Bounds on the spin states of ions of spin 1/2 and 1 joined by two ligands at 80°

The cluster has seven orbitals and 11 electrons, with model parameters in eV:
- ion A: orbital d₁ at ε = 0; U = 4
- ligands L and M: orbitals x and y at ε = −6; U = 4, J = 1.2
- ion B: orbitals d₁ and d₂ at ε = −2.8; U = 4, J = 0.6
Each atom has Σ εᵢnᵢ + U Σ nᵢ↑nᵢ↓, plus Kanamori's (U − 5J/2)nᵢnⱼ − 2J Sᵢ·Sⱼ + J(c†ᵢ↑c†ᵢ↓cⱼ↓cⱼ↑ + h.c.) for each pair of its orbitals. The hopping −t Σσ (c†ᵢσ cⱼσ + h.c.) has t = 0.77 for A(d₁)–L(x) and A(d₁)–M(x); t = −0.77 for B(d₁)–L(x) and B(d₁)–M(x); t = 0.92 for A(d₁)–L(y), B(d₁)–L(y), A(d₁)–M(y) and B(d₁)–M(y); t = −0.1 for A(d₁)–B(d₁).

E(S) is this finite model's lowest energy with total spin S, measured from −27.4 eV, the rounded minimum without hopping. Which spin is lowest, and how much of the Hilbert space does a proof need?

Bounds are rounded outwards (lower ones down, upper ones up, after a tiny safety margin that can shift even round values). Unless stated otherwise, differences and percentages come from the printed numbers.

Write n(s) for an atom with n electrons and spin s. The atomic multiplets used below are
- A: 0(0) at 0; 1(1/2) at 0; 2(0) at 4
- L and M: 2(1) at −11.6; 2(0) at −9.2 and −6.8; 3(1/2) at −12; 4(0) at −12
- B: 1(1/2) at −2.8; 2(1) at −3.4; 2(0) at −2.2; 3(1/2) at 0.6

Sort the states of spin S into classes by the multiplet on each atom, merging classes that differ by a symmetry of the bond pattern. If a state's parts have lengths xₖ, then ⟨H⟩ ≥ Σ fₖxₖ² − 2Σ τₖₗxₖxₗ, where fₖ is class k's atomic energy and τₖₗ, for l < k, is the norm of the hopping between two classes. So this comparison matrix's lowest eigenvalue bounds E(S) from below. H also conserves the parity of the electron count in each of {A(d₁), L(x), L(y), M(x), M(y), B(d₁)} and B(d₂), so each parity sector can have its own matrix, and E(S) is at least the least of their bounds. Numerically a lowest state lies in (even, odd) for S = 1/2 and 3/2. There the matrix has 11 classes for S = 1/2 and five classes for S = 3/2.

class | A L M B | f | τ to earlier rows, S = 1/2 | τ to earlier rows, S = 3/2 | x² at the bound, S = 1/2 | true weight
1 | 1(1/2) 4(0) 4(0) 2(1) | 0 | – | – | 0.450 | 0.769
2 | 1(1/2) 4(0) 4(0) 2(0) | 1.2 | – | no such state | 0.112 | 0.0002
3 | 0(0) 4(0) 4(0) 3(1/2) | 4 | 0.122 to 1, 0.0707 to 2 | no such state | 0.040 | 0.004
4 | 1(1/2) 4(0) 3(1/2) 3(1/2) | 4 | 1.70 to 1, 1.70 to 2, 2.40 to 3 | 1.70 to 1 | 0.210 | 0.107
5 | 2(0) 4(0) 3(1/2) 2(1) | 4 | 1.70 to 1, 0.100 to 4 | 1.70 to 1, 0.100 to 4 | 0.100 | 0.105
6 | 2(0) 4(0) 4(0) 1(1/2) | 4.6 | 0.122 to 1, 0.0707 to 2, 2.08 to 5 | no such state | 0.021 | 0.003
7 | 2(0) 4(0) 3(1/2) 2(0) | 5.2 | 1.70 to 2, 0.100 to 4, 1.20 to 6 | no such state | 0.027 | 0.0004
8 | 2(0) 3(1/2) 3(1/2) 3(1/2) | 8 | 1.70 to 4, 1.47 to 5, 1.47 to 7 | 1.70 to 4, 1.70 to 5 | 0.022 | 0.007
9 | 2(0) 4(0) 2(1) 3(1/2) | 8.4 | 1.20 to 4, 0.600 to 5, 1.04 to 7 | 1.20 to 4, 1.20 to 5 | 0.008 | 0.001
10 | 2(0) 4(0) 2(0) 3(1/2) | 10.8 | 1.20 to 4, 1.04 to 5, 0.600 to 7 | no such state | 0.006 | 0.003
11 | 2(0) 4(0) 2(0) 3(1/2) | 13.2 | 1.20 to 4, 1.04 to 5, 0.600 to 7 | no such state | 0.004 | 0.0002

With their entries unrounded, the matrices' lowest eigenvalues are at least −2.021 and −1.333. Next, keep all states below a cut in f. Alone they give an upper bound. Keeping their coupling to the rest, whose own block is replaced by floors from its comparison matrix, gives a lower bound. For S = 1/2 the cuts keep 1, 4, 36, 60 and 96 of 112 states. The last row is a verified diagonalization, and the others took 0.3 s in all.

method | E(1/2) | E(3/2)
classes by charge alone | ≥ −2.425 | ≥ −1.394
classes by multiplet | ≥ −2.520 | ≥ −1.394
classes by multiplet and parity | ≥ −2.021 | ≥ −1.333
cut at 1 eV | [−2.021, 0.001] | [−1.333, 0.001]
cut at 3 eV | [−2.021, 0.001] | [−1.333, 0.001]
cut at 6 eV | [−1.268, −1.150] | [−1.237, −1.120]
cut at 10 eV | [−1.268, −1.227] | [−1.237, −1.236]
cut at 16 eV | [−1.268, −1.267] | [−1.237, −1.236]
all states | [−1.2672, −1.2671] | [−1.2368, −1.2367]

For S = 1/2 the multiplet bound in the sector shown misses the last row's upper end by 0.7539 eV, or 59% of |E(1/2)|, which measures the gain from hopping. Making the true state's couplings between classes all negative accounts for 0.1% of the unrounded slack; that part is interference around loops of classes. Finer classes needn't help: for S = 1/2, splitting the charge classes by multiplet lowers the bound. The ground state is a doublet, and the quartet is 30.3 to 30.5 meV higher. Given its upper bound, the rows down to the cut at 6 eV already exclude the other spin shown.

With every hopping scaled, the bound by multiplet and parity and a numerical eigenvector give these brackets.

factor | E(1/2) | E(3/2) | width/|E(1/2)|
0.25 | [−0.0959, −0.0896] | [−0.0900, −0.0888] | 7.0%
0.5 | [−0.431, −0.348] | [−0.356, −0.343] | 24%
1.5 | [−4.358, −2.551] | [−2.715, −2.453] | 71%
2 | [−7.472, −4.703] | [−4.314, −3.844] | 59%